Concavity between exact solutions for a sextic potential in three dimensions

(a) A particle in three dimensions has H = −∇² + V with V = r⁶/4 + r⁴/2 − 15r²/4 (ħ²/2m = 1). E₀ is its lowest energy with angular momentum ℓ = 1. Enclose E₀ using nearby potentials whose lowest states are known in closed form.
(b) As in (a), with V = r⁶/4 + r⁴ − 3r².
(c) As in (a), with V = r⁶/4 + 3r⁴ + 5r².

Bounds, including those on roots, are rounded outwards (lower ones down, upper ones up). Gaps and percentages come from the rounded numbers as printed.

(a) Writing ψ = rYf(r), with Y a spherical harmonic, makes f a radial function in 5 dimensions, with ∇²f = f″ + 4f′/r and weight r⁴.

Let λ be the coefficient of r² in V, here −15/4. The lowest level E(λ) is a minimum of linear functions, so it is concave. With φ = e^(−r⁴/8 − r²/4),
  Hφ = [(λ + 13/4)r² + 5/2]φ
  H(r²φ) = [(λ + 21/4)r⁴ + 9r²/2 − 10]φ
  H(r⁴φ) = [(λ + 29/4)r⁶ + 13r⁴/2 − 28r²]φ
At λ = −2N − 13/4, H keeps polynomials of degree N in r², times φ. The N + 1 eigenfunctions so found have at most N nodes, so they are the lowest.

N = 0, λ = −13/4: E = 5/2.

N = 1, λ = −21/4: the matrix [[5/2, −10], [−2, 9/2]] has the characteristic polynomial E² − 7E − 35/4, with lowest root 7/2 − √21, between −1.0826 and −1.0825.

N = 2, λ = −29/4: the matrix [[5/2, −10, 0], [−4, 9/2, −28], [0, −2, 13/2]] has the characteristic polynomial E³ − 27E²/2 − 157E/4 + 2615/8, with lowest root between −5.336 and −5.3359.

The chord from N = 0 to 1 lies under the curve, so E₀ ≥ (3/4)(2.5) + (1/4)(−1.0826) ≥ 1.6043. The chord from N = 2 to 1, continued, lies over it: E₀ ≤ (7/4)(−1.0825) − (3/4)(−5.336) ≤ 2.1077.

A trial state does better. Take f = (1 + 5r²/2)φ with φ = e^(−5r²/4), so that f′/φ = 5r/2 − 25r³/4. Averaging over the normalized φ², ⟨rⁿ⁺²⟩/⟨rⁿ⟩ = (n + 5)/5, so ⟨r²⟩ = 1, ⟨r⁴⟩ = 7/5, ⟨r⁶⟩ = 63/25, ⟨r⁸⟩ = 693/125 and ⟨r¹⁰⟩ = 9009/625. Then
  norm = ⟨25r⁴/4 + 5r² + 1⟩ = 35/4 + 5 + 1 = 59/4
  kinetic = ⟨625r⁶/16 − 125r⁴/4 + 25r²/4⟩ = 1575/16 − 175/4 + 25/4 = 975/16
  potential = ⟨25r¹⁰/16 + 35r⁸/8 − 331r⁶/16 − 73r⁴/4 − 15r²/4⟩ = 9009/400 + 4851/200 − 20853/400 − 511/20 − 15/4 = −6931/200
and E₀ ≤ (975/16 − 6931/200)/(59/4) = 10513/5900 < 1.7819.

So 1.6043 ≤ E₀ ≤ 1.7819, a gap of 3.3% of the height above the bottom of the well (5.37). Numerically (uncertified) E₀ ≈ 1.66259. On the same scale the lower bound misses it by 1.1%, and the upper bounds 2.1077 and 1.7819 by 8.3% and 2.2%.

(b) Let λ be the coefficient of r² in V, here −3. With φ = e^(−r⁴/8 − r²/2),
  Hφ = [(λ + 5/2)r² + 5]φ
  H(r²φ) = [(λ + 9/2)r⁴ + 9r² − 10]φ
  H(r⁴φ) = [(λ + 13/2)r⁶ + 13r⁴ − 28r²]φ
At λ = −2N − 5/2, H keeps polynomials of degree N in r², times φ.

N = 0, λ = −5/2: E = 5.

N = 1, λ = −9/2: the matrix [[5, −10], [−2, 9]] has the characteristic polynomial E² − 14E + 25, with lowest root 7 − 2√6, between 2.101 and 2.1011.

N = 2, λ = −13/2: the matrix [[5, −10, 0], [−4, 9, −28], [0, −2, 13]] has the characteristic polynomial E³ − 27E² + 131E + 215, with lowest root between −1.2849 and −1.2848.

The chord from N = 0 to 1 lies under the curve, so E₀ ≥ (3/4)(5) + (1/4)(2.101) ≥ 4.2752. The chord from N = 2 to 1, continued, lies over it: E₀ ≤ (7/4)(2.1011) − (3/4)(−1.2849) ≤ 4.6406.

A trial state does better. Take f = (1 + 3r²/2)φ with φ = e^(−11r²/8), so that f′/φ = r/4 − 33r³/8. Averaging over the normalized φ², ⟨rⁿ⁺²⟩/⟨rⁿ⟩ = 2(n + 5)/11, so ⟨r²⟩ = 10/11, ⟨r⁴⟩ = 140/121, ⟨r⁶⟩ = 2520/1331, ⟨r⁸⟩ = 5040/1331 and ⟨r¹⁰⟩ = 131040/14641. Then
  norm = ⟨9r⁴/4 + 3r² + 1⟩ = 315/121 + 30/11 + 1 = 766/121
  kinetic = ⟨1089r⁶/64 − 33r⁴/16 + r²/16⟩ = 2835/88 − 105/44 + 5/88 = 1315/44
  potential = ⟨9r¹⁰/16 + 3r⁸ − 7r⁶/2 − 8r⁴ − 3r²⟩ = 73710/14641 + 15120/1331 − 8820/1331 − 1120/121 − 30/11 = −32440/14641
and E₀ ≤ (1315/44 − 32440/14641)/(766/121) < 4.3710.

So 4.2752 ≤ E₀ ≤ 4.3710, a gap of 1.6% of the height above the bottom of the well (6.07). Numerically (uncertified) E₀ ≈ 4.31600. On the same scale the lower bound misses it by 0.67%, and the upper bounds 4.6406 and 4.3710 by 5.3% and 0.91%.

(c) Let λ be the coefficient of r² in V, here 5. With φ = e^(−r⁴/8 − 3r²/2),
  Hφ = [(λ − 11/2)r² + 15]φ
  H(r²φ) = [(λ − 7/2)r⁴ + 27r² − 10]φ
  H(r⁴φ) = [(λ − 3/2)r⁶ + 39r⁴ − 28r²]φ
At λ = 11/2 − 2N, H keeps polynomials of degree N in r², times φ.

N = 0, λ = 11/2: E = 15.

N = 1, λ = 7/2: the matrix [[15, −10], [−2, 27]] has the characteristic polynomial E² − 42E + 385, with lowest root 21 − 2√14, between 13.5166 and 13.5167.

N = 2, λ = 3/2: the matrix [[15, −10, 0], [−4, 27, −28], [0, −2, 39]] has the characteristic polynomial E³ − 81E² + 1947E − 13395, with lowest root between 11.9247 and 11.9248.

The chord from N = 0 to 1 lies under the curve, so E₀ ≥ (3/4)(15) + (1/4)(13.5166) ≥ 14.6291. The chord from N = 2 to 1, continued, lies over it: E₀ ≤ (7/4)(13.5167) − (3/4)(11.9247) ≤ 14.7107.

A trial state does better. Take f = (1 + 9r²/10)φ with φ = e^(−9r²/4), so that f′/φ = −81r³/20 − 27r/10. Averaging over the normalized φ², ⟨rⁿ⁺²⟩/⟨rⁿ⟩ = (n + 5)/9, so ⟨r²⟩ = 5/9, ⟨r⁴⟩ = 35/81, ⟨r⁶⟩ = 35/81, ⟨r⁸⟩ = 385/729 and ⟨r¹⁰⟩ = 5005/6561. Then
  norm = ⟨81r⁴/100 + 9r²/5 + 1⟩ = 7/20 + 1 + 1 = 47/20
  kinetic = ⟨6561r⁶/400 + 2187r⁴/100 + 729r²/100⟩ = 567/80 + 189/20 + 81/20 = 1647/80
  potential = ⟨81r¹⁰/400 + 72r⁸/25 + 97r⁶/10 + 12r⁴ + 5r²⟩ = 1001/6480 + 616/405 + 679/162 + 140/27 + 25/9 = 89617/6480
and E₀ ≤ (1647/80 + 89617/6480)/(47/20) = 55756/3807 < 14.6457.

So 14.6291 ≤ E₀ ≤ 14.6457, a gap of 0.11% of the height above the bottom of the well. Numerically (uncertified) E₀ ≈ 14.63843. On the same scale the lower bound misses it by 0.064%, and the upper bounds 14.7107 and 14.6457 by 0.49% and 0.050%.